Delsarte–Yudin bounds for 128 particles on the sphere S² with the image-screened repulsion 1/r − 1/√(r² + 0.0225)

N = 128 classical particles lie on the unit sphere in ℝ³, and r is the chord between two. The energy E sums 1/r − 1/√(r² + 0.0225) over all 8128 pairs, and E₀ is its minimum.

Bounds are rounded outwards (lower ones down, upper ones up). Gaps come from the printed bounds, and shares of the gap are rounded so that they add up.

Write 1/r − 1/√(r² + 0.0225) as f(t), with t = x·y = 1 − r²/2. The zonal polynomials of S² are P₁ = t, P₂ = (3t² − 1)/2, P₃ = (5t³ − 3t)/2, P₄ = (35t⁴ − 30t² + 3)/8, P₅ = (63t⁵ − 70t³ + 15t)/8, P₆ = (231t⁶ − 315t⁴ + 105t² − 5)/16, … By the addition theorem, each structure factor S_k = 1 + (1/64) Σ_pairs P_k(t) is a sum of squares. For h = Σ c_k P_k,
E = 8192 c₀ − 64 h(1) + Σ_pairs (f − h) + 64 Σ_(k≥1) c_k S_k,
so E₀ ≥ 8192 c₀ − 64 h(1) if h ≤ f and c₁, c₂, … ≥ 0.

Where should h touch f? The uniform moments are ⟨t^j⟩ = 0, 1/3, 0, 1/5, 0, 1/7, 0, 1/9, 0, … If S₁ to S_m vanished, a particle's 127 partners would have Σ t^j = 128⟨t^j⟩ − 1 = −1, 125/3, −1, 123/5, −1, 121/7, −1, 119/9, −1, … up to j = m. Rule m, the Gauss or Radau quadrature for these sums, puts w partners at each root t of a polynomial. As f's derivatives are nonnegative, its Hermite interpolant there is an h ≤ f. Each has c_k ≥ 0, and proves E₀ ≥ 64 Σ w f. The last column is the rule's own 1 + Σ w P_(m+1)(t), which no real configuration can make negative. The table skips some m, and its entries are calculated from the unrounded t and w.
m | polynomial | t (w) | f(t) | lower bound | S_(m+1)
1 | 127t + 1 | −0.008 (127) | 0.003898 | 31 | −62
2 | (t + 1)(189t − 61) | −1 (31.74), 0.323 (95.26) | 0.001400, 0.007049 | 45 | −69
3 | 186t² + 3t − 61 | −0.581 (63.48), 0.565 (63.52) | 0.001991, 0.01358 | 63 | −48
4 | (t + 1)(305t² − 116t − 61) | −1 (14.1), −0.296 (65.05), 0.676 (47.84) | 0.001400, 0.002679, 0.02103 | 76.8 | −51
5 | 595t³ + 15t² − 351t − 3 | −0.777 (35.25), −0.009 (56.41), 0.760 (35.34) | 0.001672, 0.003894, 0.03266 | 91.6 | −40
7 | 980t⁴ + 35t³ − 825t² − 15t + 81 | −0.862 (22.06), −0.346 (41.36), 0.328 (41.37), 0.845 (22.22) | 0.001558, 0.002531, 0.007127, 0.06183 | 115.6 | −34
13 | degree 7 | −0.950 (8.17), −0.745 (17.66), −0.414 (24.1), −0.014 (26.39), 0.387 (24.13), 0.719 (17.77), 0.928 (8.78) | 0.001455, 0.001717, 0.002352, 0.003865, 0.008173, 0.02592, 0.1848 | 158.7 | −24
19 | degree 10 | −0.975 (4.04), −0.872 (9.06), …, 0.618 (14.27), 0.813 (10.54), 0.943 (6.07) | 0.001427, 0.001546, …, 0.01646, 0.04692, 0.2555 | 168.558 | −6.2
20 | degree 11 | −1 (0.93), −0.947 (5.62), …, 0.623 (13.9), 0.814 (10.38), 0.943 (6.04) | 0.001400, 0.001457, …, 0.01681, 0.04744, 0.2564 | 168.629 | 5.6
At m = 21, the rule has a root outside (−1, 1). Rule 20 has S₂₂ = 25, S₂₃ = −7.0, S₂₄ = −7.4, S₂₅ = 1.4, S₂₆ = −1.3.

For an explicit h of degree 5, round the nodes to −0.8, −0.8, 0, 0, 0.8, 0.8 (doubled where h is tangent). Calculated unrounded and shown to 5 decimals, f's divided differences are
order 0: 0.00164, 0.00164, 0.00394, 0.00394, 0.04268, 0.04268
order 1: 0.00136, 0.00288, 0.00588, 0.04842, 0.31152
order 2: 0.0019, 0.00375, 0.05317, 0.32888
order 3: 0.00232, 0.03088, 0.34464
order 4: 0.01785, 0.1961
order 5: 0.1114
h = 0.00164 + 0.00136(t + 0.8) + 0.0019(t + 0.8)² + 0.00232(t + 0.8)²t + 0.01785(t + 0.8)²t² + 0.1114(t + 0.8)²t²(t − 0.8)
= 0.00394 + 0.00588t − 0.04t² − 0.04041t³ + 0.10698t⁴ + 0.1114t⁵
= 0.012 + 0.02938 P₁ + 0.03446 P₂ + 0.03335 P₃ + 0.02445 P₄ + 0.01415 P₅.
Here f − h = (t + 0.8)²t²(t − 0.8)² f⁽⁶⁾(ξ)/720 ≥ 0, h(1) = 0.14779 and E₀ ≥ 88.

Rule 20 violates S₂₃ ≥ 0. Linear programs go further, with h ≤ f proved in interval arithmetic.
degree | k > 20 held at S_k ≈ 0 | nearest shells t (w) with w ≥ 0.01, uncertified | lower bound | next S_k ≤ −0.002 (k ≤ 50) | seconds
23 | 23 | 0.623 (13.88), 0.814 (10.37), 0.943 (6.04) | 168.633 | S₂₄ = −14 | 0.2
24 | 23, 24 | 0.625 (13.76), 0.814 (10.34), 0.943 (6.04) | 168.644 | S₂₅ = −14 | 0.2
25 | 23, 24, 25 | 0.627 (13.53), 0.815 (10.29), 0.943 (6.03) | 168.660 | S₂₆ = −15 | 0.2
26 | 23, 24, 25, 26 | 0.631 (13.02), 0.815 (10.2), 0.943 (6.02) | 168.680 | S₂₇ = −15 | 0.3
50 | 23, 24, 25, 26, 27, 28, 29, 30, 31, 32, 33, 34, 35, 39, 40, 41, 45, 46, 47, 48, 49, 50 | 0.784 (5.78), 0.836 (5.38), 0.944 (5.88) | 168.895 | – | 0.5

The best of 1000 numerical descents has, numerically, the point group C2, 64 kinds of site and the Delaunay coordinations 5 (×12), 6 (×116), with t from −1 to 0.952. Its verified energy gives 168.895 ≤ E₀ ≤ 169.541. Relative to the upper bound, the gap is 82% at degree 1, 73% at 2, 63% at 3, 55% at 4, 46% at 5, 32% at 7, 6.4% at 13, 0.58% at 19, 0.54% at 20, 0.54% at 23, 0.53% at 24, 0.52% at 25, 0.51% at 26 and 0.38% at 50.

Of the remaining gap of 0.646, Σ (f − h) supplies 55.1% (all shares are uncertified, and from unrounded values). Here the trial's pairs are assigned to the relaxed optimum's nearest shell in t, for the first 7 of 21:
r | partners, relaxed | partners, trial | share of gap
0.335 | 5.88 | 5.91 | 45.9%
0.572 | 5.38 | 5.66 | 2.3%
0.658 | 5.78 | 5.69 | 0.4%
0.856 | 9.63 | 9.58 | 0.2%
0.952 | 5.46 | 6.02 | under 0.1%
1.081 | 3.34 | 3.48 | under 0.1%
1.132 | 9.90 | 8.81 | under 0.1%
The S_k supply 44.9%, with 24.5% from those that the next table leaves out. Forbidding P_k at degree 50 adds the last column to the relative gap. A 0 means zero within the solvers' tolerance.
k | c_k | relaxed S_k | trial S_k | share of gap | loss
1 | 0.0767 | 0 | 1.3×10⁻⁹ | under 0.1% | 90%
2 | 0.106 | 0 | 7.7×10⁻⁵ | 0.1% | 77%
16 | 0.00928 | 0 | 0.040 | 3.7% | 2.1%
17 | 0.00534 | 0 | 0.066 | 3.5% | 1.2%
18 | 0.00240 | 0 | 0.054 | 1.3% | 0.59%
19 | 0.000957 | 0 | 0.30 | 2.9% | 0.18%
20 | 0 | 1.8 | 5.0 | 0% | 0
21 | 0 | 13 | 8.3 | 0% | 0
22 | 0 | 2.7 | 2.0 | 0% | 0
23 | 0.000513 | 0 | 0.68 | 3.5% | 0.084%
24 | 0.000711 | 0 | 0.77 | 5.4% | 0.091%

No slack term can exceed the gap, so a ground state has every r ≥ 0.16 (by interval bounds on the last f − h; the trial's least is 0.309) and S₁ ≤ 0.646/(64c₁) ≤ 0.14, or |Σx| ≤ 4.3.